The one-dimensional soft-Coulomb model of [He–H–H–He]²⁺

Four electrons on a continuous line repel by w(r) = 1/√(r² + 1), in atomic units. Fixed nuclei of charges 2, 1, 1 and 2 at x = −2.75, −1.25, 0.75 and 2.75 attract each with v(x) = −2/√((x + 2.75)² + 1) − 1/√((x + 1.25)² + 1) − 1/√((x − 0.75)² + 1) − 2/√((x − 2.75)² + 1). E is the lowest singlet, and E′ the lowest triplet. Nuclear repulsion is not included.

Bounds, including those on v, orbital energies and Onsager's cost, are rounded outwards (lower ones down, upper ones up). Gaps and the percentage recovered come from the printed numbers.

Cutting the line at ±10 with Neumann conditions can only lower E, and v ≥ −0.636 outside. With one, two, three or four electrons out there, their repulsion dropped and the rest bounded as below, the energy is at least −7.294 − 0.636 = −7.930, −5.370 − 2 × 0.636 = −6.642, −2.910 − 3 × 0.636 = −4.818 or −4 × 0.636 = −2.544. So a lower bound for |x| < 10 holds on the whole line, up to −7.930.

At the nuclei, v(−2.75) = −2 − 1/√3.25 − 1/√13.25 − 2/√31.25 = −3.187, v(−1.25) = −2/√3.25 − 1 − 1/√5 − 2/√17 = −3.042, v(0.75) = −2/√13.25 − 1/√5 − 1 − 2/√5 = −2.891 and v(2.75) = −2/√31.25 − 1/√17 − 1/√5 − 2 = −3.048. Inside the cuts, orbitals 1 to 5 have energies of at least −2.910, −2.718, −2.352, −1.941, −1.519. Dropping w gives E ≥ −2 × 2.910 − 2 × 2.718 = −11.256.

Onsager: w is positive definite, so the four electrons with countercharges 1.1, 0.8, 0.8 and 1.1 at −2.75, −1.25, 0.75 and 2.75 have energy ≥ 0, self-terms included. In place of their repulsion, v becomes −0.9/√((x + 2.75)² + 1) − 0.2/√((x + 1.25)² + 1) − 0.2/√((x − 0.75)² + 1) − 0.9/√((x − 2.75)² + 1), at a cost of ½(4 + 1.1² + 0.8² + 0.8² + 1.1²)w(0) + 0.88w(1.5) + 1.52w(2) + 0.88w(3.5) + 0.88w(4) + 1.21w(5.5) ≤ 5.690. The new levels inside the cuts give E ≥ −2 × 0.990 − 2 × 0.902 − 5.690 = −9.474, recovering 72% of w's effect (about 2.48).

A preliminary trial state gives E ≤ −8.77. Bazley's inequality w ≥ P[P(w + c)⁻¹P]⁻¹P − c holds for any projection P and shift c > 0. If P keeps the orbital products with energy under the cutoff −8.77 + 6c, all others stay at or above −8.77, and a finite matrix gives the bound. Projected singly, the pairs in the orbitals (1,1,2,2), even or odd under exchange, would trade means for harmonic means:
pair | number | ⟨w⟩ | 1/⟨1/(w + 0.1)⟩ − 0.1
(1,1) even | 1 | 0.631 | 0.533
(1,2) odd | 3 | 0.416 − 0.113 ≈ 0.303 | 0.274
(1,2) even | 1 | 0.416 + 0.113 ≈ 0.529 | 0.412
(2,2) even | 1 | 0.570 | 0.433
First order is about −11.256 + 0.631 + 3 × 0.303 + 0.529 + 0.570 ≈ −8.617. The cutoff −8.17 keeps 112 singlets and gives −8.785. The best trial state's main configurations in the first eight orbitals have these uncertified weights.
orbitals | energy | in that matrix's lowest state | in the best trial state
(1,1,2,2) | −2 × 2.910 − 2 × 2.718 = −11.256 | 0.8294 | 0.8276
(1,2,2,3) | −2.910 − 2 × 2.718 − 2.352 = −10.698 | 0.0651 | 0.0635
(1,1,2,4) | −2 × 2.910 − 2.718 − 1.941 = −10.479 | 0.0391 | 0.0394
(1,1,2,3) | −2 × 2.910 − 2.718 − 2.352 = −10.890 | 0.0330 | 0.0324
(1,2,2,5) | −2.910 − 2 × 2.718 − 1.519 = −9.865 | 0.0068 | 0.0073
(1,1,3,3) | −2 × 2.910 − 2 × 2.352 = −10.524 | 0.0044 | 0.0047
(1,2,2,4) | −2.910 − 2 × 2.718 − 1.941 = −10.287 | 0.0044 | 0.0046
all others | – | 0.0178 | 0.0205

Rayleigh–Ritz with walls at ±10 gives upper bounds, and gaps are relative to w's effect, 2.48.
c | cutoff | Neumann states | lower | upper | gap | time
0.1 | −8.17 | 112 | −8.785 | −8.774 | 0.44% | 70 ms
0.3 | −6.97 | 362 | −8.7791 | −8.7758 | 0.13% | 0.14 s
0.5 | −5.77 | 894 | −8.7775 | −8.7761 | 0.056% | 0.47 s
With fewer states, Neumann cuts at ±4 give −9.035 inside but only −9.644 outside, and walls there give −8.481. Neumann cuts at ±6 give −8.782 inside and −8.463 outside, and walls there give −8.773. Altogether −8.7775 ≤ E ≤ −8.7761.

The same method encloses the other state.
state | bound without w (inside the cuts) | main orbitals and weight | lower | upper | minus E
lowest triplet | −10.890 | (1,1,2,3), 80% | −8.4727 | −8.4713 | [0.3034, 0.3062]

Moving the four nuclei gives:
spacings | nuclear repulsion | that plus E | E′ − E
0.5, 1, 1 | 7.3996 | [−3.6315, −3.6289] | [0.5275, 0.5328]
1, 1.5, 1.5 | 5.4237 | [−4.3508, −4.3491] | [0.4192, 0.4252]
1.5, 2, 2 | 4.201096 | [−4.5765, −4.5750] | [0.3034, 0.3062]
2, 2.5, 2.5 | 3.4004 | [−4.6124, −4.6095] | [0.2037, 0.2115]
3, 3.5, 3.5 | 2.4416 | [−4.5296, −4.5249] | [0.0935, 0.1038]
So along this path the total has a local minimum between (1.5, 2, 2) and (3, 3.5, 3.5).